Three qubits on a triangle with Heisenberg exchange, and two modes with rotating-wave and transverse coupling

With Pauli matrices X, Y, Z and untruncated oscillators a and b, in units of a's quantum,
H = X₁X₂ + Y₁Y₂ + Z₁Z₂ + X₁X₃ + Y₁Y₃ + Z₁Z₃ + X₂X₃ + Y₂Y₃ + Z₂Z₃ + a†a + 0.5b†b + [(0.5X₂ − 0.5iY₂)a† + h.c.] + (0.25(X₁ + X₃) − 0.5X₂)(b + b†).
Bound the ground energy E from below, by sums of squares and by constraints on the ground state's moments.

Bounds are rounded outwards (lower ones down, upper ones up). Gaps and percentages come from the printed numbers, unless stated otherwise.

H is real and commutes with Z₁Z₂Z₃(−1)^(a†a + b†b) and the relabelling (3 → 1, 1 → 3). A Ritz state with up to 20 quanta gives E ≤ −4.16218, which is S ≈ 1.16 below the uncoupled level at −3.000. Dropping the squares A†A with A = 0.5X₂ − 0.5iY₂ + a and 0.5A†A with A = 0.5(X₁ + X₃) − X₂ + b leaves −1.25 − 0.5Z₂ + 1.5(X₁X₂ + X₂X₃) + Y₁Y₂ + Z₁Z₂ + Y₁Y₃ + Z₁Z₃ + Y₂Y₃ + Z₂Z₃ + 0.75X₁X₃, so E ≥ −5.2254, a gap of 0.92 S.

Any other squares A†A may be dropped too, if what remains acts on the qubits alone. Letting A combine a, a†, b, b† and qubit operators of the same symmetry gives −4.1978, closing 97% of that gap. Further terms in A, the best pair first, with the runners-up in brackets:
X₁X₃b and X₁X₃b†: −4.1863, 98% closed (in their place, the pair with Z₁Z₂Z₃b would reach about −4.1908 and that with Y₁Y₃b −4.1909).
Z₂a and Z₂a†: −4.1745, 99% closed (in their place, the pair with Y₁Z₂Y₃a would reach about −4.1746 and that with Z₁Z₂Z₃a −4.1754).
Z₁Z₂Z₃b and Z₁Z₂Z₃b†: −4.1709, 99% closed (in their place, the pair with Y₁Z₂Y₃a would reach about −4.1709 and that with (Y₁Y₂Z₃b + Z₁Y₂Y₃b) −4.1713).
X₁X₃a and X₁X₃a†: −4.1662, 99.6% closed (in their place, the pair with (Y₁Y₂Z₃b + Z₁Y₂Y₃b) would reach about −4.1689 and that with Y₁Z₂Y₃a −4.1691).

Pruned and rounded, such a certificate is H = R + Σ Qᵢⱼvᵢ†vⱼ, with Q positive semidefinite and given by its lower triangle:
v = (X₁ + X₃, X₂, iY₂, X₁Z₂ + Z₂X₃, i(Y₁Z₂ + Z₂Y₃), i(Z₁Y₂ + Y₂Z₃), iX₁Y₂X₃, a, a†, b, b†),
Q = [0.151; −0.187, 0.923; 0.063, 0.139, 0.666; 0.064, 0.146, 0.492, 0.401; −0.056, 0.221, 0.001, 0.002, 0.058; 0.057, −0.249, −0.023, −0.022, −0.062, 0.07; 0.056, 0.139, 0.332, 0.305, 0.002, −0.019, 0.267; 0.009, 0.28, −0.362, −0.111, 0.048, −0.057, 0.081, 0.923; −0.009, 0.22, 0.138, 0.111, 0.048, −0.057, 0.081, 0, 0.077; 0.226, −0.252, −0.024, 0.004, −0.068, 0.073, 0.015, 0.072, −0.017, 0.381; 0.024, −0.248, −0.024, −0.004, −0.068, 0.073, 0.015, 0.017, −0.072, 0, 0.119].
Expanding reproduces H's terms with oscillators, for example:
X₂a: 0.28 + 0.22 = 0.5
iY₂a: 0.362 + 0.138 = 0.5
X₁b: 0.226 + 0.024 = 0.25
X₂b: −0.252 − 0.248 = −0.5
a†a: 0.923 + 0.077 = 1
b†b: 0.381 + 0.119 = 0.5
X₁a: 0.009 − 0.009 = 0
iY₂b: 0.024 − 0.024 = 0
X₁Z₂a: −0.111 + 0.111 = 0
iY₁Z₂a: −0.048 + 0.048 = 0
What remains is R = −3.412 + 0.05(Z₁ + Z₃) + 0.022Z₂ − 0.096(X₁X₂ + X₂X₃) + 0.444(Y₁Y₂ + Y₂Y₃) + 0.39(Z₁Z₂ + Z₂Z₃) − 0.768X₁X₃ + 0.884Y₁Y₃ + 0.86Z₁Z₃ + 0.048(X₁X₂Z₃ + Z₁X₂X₃) + 0.022X₁Z₂X₃, whose lowest eigenvalue gives E ≥ −4.39. This short version closes 79% of the first gap.

Allowing every A that is linear in the oscillators is the same as minimizing ⟨H⟩ over moments of degree 2 with all ⟨A†A⟩ ≥ 0, and gives −4.16283. An eigenstate also has ⟨[H, O]⟩ = 0, which that optimum violates. Of the most violated cases, these four gain most, with shares from unrounded bounds:
[H, X₁Z₃b] = −0.25Z₃ − 0.25iX₁Y₃ + 0.5X₁X₂Z₃ + 2i(Y₁b − Y₃b) − 0.5X₁Z₃b − 2i(X₁X₂Y₃b − X₁Y₂X₃b − Y₁Z₂Z₃b + Z₁Y₂Z₃b) − 0.5i(X₁Y₃b² + X₁Y₃b†b) has the mean 0.0062. Imposed alone, it closes 1.3% of what is left.
[H, X₁Y₂Y₃b] = −0.25Y₂Y₃ + 0.25iX₁Y₂Z₃ − 0.5iX₁Z₂Y₃ − 2i(Z₁Y₂b + Z₁Y₃b − Y₂Z₃b − Z₂Y₃b) − 0.5X₁Y₂Y₃b + i(X₁Z₂Y₃ab + X₁Z₂Y₃a†b − X₁Z₂Y₃b² − X₁Z₂Y₃b†b) + 0.5i(X₁Y₂Z₃b² + X₁Y₂Z₃b†b) has the mean −0.0061. Imposed alone, it closes 1.3% of what is left.
[H, X₂b] = 0.5 − 0.25(X₁X₂ + X₂X₃) − 0.5X₂b − 2i(Y₁Z₂b − Z₁Y₂b − Y₂Z₃b + Z₂Y₃b) + Z₂ab − Z₂a†b has the mean 0.0049. Imposed alone, it closes 1.0% of what is left.
[H, X₁Z₂Z₃b] = −0.25Z₂Z₃ + 0.5iX₁Y₂Z₃ − 0.25iX₁Z₂Y₃ + 2i(Y₁Z₂b + Y₁Z₃b − Y₂Z₃b − Z₂Y₃b) − 0.5X₁Z₂Z₃b − X₁X₂Z₃ab + X₁X₂Z₃a†b − i(X₁Y₂Z₃ab + X₁Y₂Z₃a†b − X₁Y₂Z₃b² − X₁Y₂Z₃b†b) − 0.5i(X₁Z₂Y₃b² + X₁Z₂Y₃b†b) has the mean −0.0050. Imposed alone, it closes under 1% of what is left.
A ground state has ⟨O†[H, O]⟩ ≥ 0 as well, since O cannot lower its energy. The cases that limit the fourth moments are
O = a²: ⟨X₂a†²a − iY₂a†²a + 2a†²a²⟩ ≤ 0.
O = ab: ⟨0.25(X₁a†b†a + X₃a†b†a) − 0.5(X₂a†b†a − X₂a†b†b) − 0.5iY₂a†b†b + 1.5a†b†ab⟩ ≤ 0.
O = b²: ⟨0.5(X₁b†²b + X₃b†²b) − X₂b†²b + b†²b²⟩ ≤ 0.

In the table O runs over the products whose commutator fits the degree, and ⟨Oᵢ†[H, Oⱼ]⟩ is a positive matrix. A row keeps the bound from a subset of its constraints if that came out higher.
constraints | moments | lower bound | gap/S | time
degree 2: squares | 161 | −4.16283 | 5.6e-4 | 40 ms
and [H, O] | 161 | −4.16261 | 3.7e-4 | 40 ms
and O†[H, O] | 161 | −4.16258 | 3.4e-4 | 0.2 s
degree 4: squares alone | 723 | −4.16283 | 5.6e-4 | 1 s
and O†[H, O] for O = a², ab, b² | 723 | −4.16267 | 4.2e-4 | 1 s
and [H, O] | 723 | −4.16247 | 2.5e-4 | 2 s
and O†[H, O] | 723 | −4.16247* | 2.5e-4 | 30 s
*Proved, but the solver was too inaccurate to tell whether these constraints give more.
Squares of degree 4 alone gain nothing, as their quartic terms cannot cancel. The solver's residuals are bounded with the ground state's ‖aᵏψ‖ ≤ 1 and ‖bᵏψ‖ ≤ 2ᵏ, which follow from taking those powers for O.

With ⟨H⟩ held below the Ritz bound, the sixth row encloses these moments of the equal mixture of ground states:
moment | first row's optimum (uncertified) | proved
⟨X₁X₂⟩ | −0.891 | [−0.892, −0.889]
⟨Y₁Y₂⟩ | −0.425 | [−0.426, −0.423]
⟨Z₁Z₂⟩ | −0.417 | [−0.4183, −0.4176]
⟨X₁X₃⟩ | 0.792 | [0.789, 0.792]
⟨Y₁Y₃⟩ | 0.109 | [0.106, 0.109]
⟨Z₁Z₃⟩ | 0.099 | [0.099, 0.101]
⟨X₂a⟩ | −0.333 | [−0.3320, −0.3315]
⟨iY₂a⟩ | −0.061 | [−0.061, −0.059]
⟨X₁b⟩ | −1.523 | [−1.525, −1.518]